A sum of squares for two coupled anharmonic coordinates

(a) A particle in two dimensions has H = −∇² + V with V = x⁴/2 + x²y²/2 + 9y⁴ (ħ²/2m = 1). E₀ is its lowest energy. Enclose E₀ between a sum of squares and a Gaussian.
(b) As in (a), with V = x⁴/2 + 2x²y² + 9y⁴.

Bounds are rounded outwards (lower ones down, upper ones up). Gaps and percentages come from the rounded numbers as printed.

(a) For any real vector field W, H = ΣAᵢ†Aᵢ + U with Aᵢ = ∂ᵢ + Wᵢ and U = V + div W − |W|². So E₀ ≥ min U.

W = (x, y) has div W = 2 and |W|² = x² + y², so
  U = x⁴/2 + x²y²/2 + 9y⁴ − x² − y² + 2
    = (1/2)(x² + y²/2 − 1)² + (71/8)(y² − 2/71)² + 106/71
and E₀ ≥ 106/71 > 1.49.

W = (x, 2y) has div W = 3 and |W|² = x² + 4y², so
  U = x⁴/2 + x²y²/2 + 9y⁴ − x² − 4y² + 3
    = (1/2)(x² + y²/2 − 1)² + (71/8)(y² − 14/71)² + 153/71
and E₀ ≥ 153/71 > 2.15.

Upper bound. Let ψ² be Gaussian with variances (α, β) and mean 0, so that its kinetic energy is 1/(4α) + 1/(4β). Here ⟨V⟩ = 3α²/2 + αβ/2 + 27β². With α = 1/2 and β = 1/6, E₀ ≤ (1/2 + 3/2) + (3/8 + 1/24 + 3/4) = 19/6 < 3.17.

So 2.15 ≤ E₀ ≤ 3.17, a gap of 33% of the zero-point energy. Numerically (uncertified) E₀ ≈ 3.086. On the same scale the lower bounds 1.49 and 2.15 miss it by 52% and 30%, and the upper by 2.7%.

(b) W = (x, y) has div W = 2 and |W|² = x² + y², so
  U = x⁴/2 + 2x²y² + 9y⁴ − x² − y² + 2
    = (1/2)(x² + 2y² − 1)² + 7(y² + 1/14)² + 41/28
and E₀ ≥ 41/28 > 1.46.

W = (x, 2y) has div W = 3 and |W|² = x² + 4y², so
  U = x⁴/2 + 2x²y² + 9y⁴ − x² − 4y² + 3
    = (1/2)(x² + 2y² − 1)² + 7(y² − 1/7)² + 33/14
and E₀ ≥ 33/14 > 2.35.

Upper bound. Here ⟨V⟩ = 3α²/2 + 2αβ + 27β². With α = 1/3 and β = 1/6, E₀ ≤ (3/4 + 3/2) + (1/6 + 1/9 + 3/4) = 59/18 < 3.28.

So 2.35 ≤ E₀ ≤ 3.28, a gap of 29% of the zero-point energy. Numerically (uncertified) E₀ ≈ 3.193. On the same scale the lower bounds 1.46 and 2.35 miss it by 54% and 26%, and the upper by 2.7%.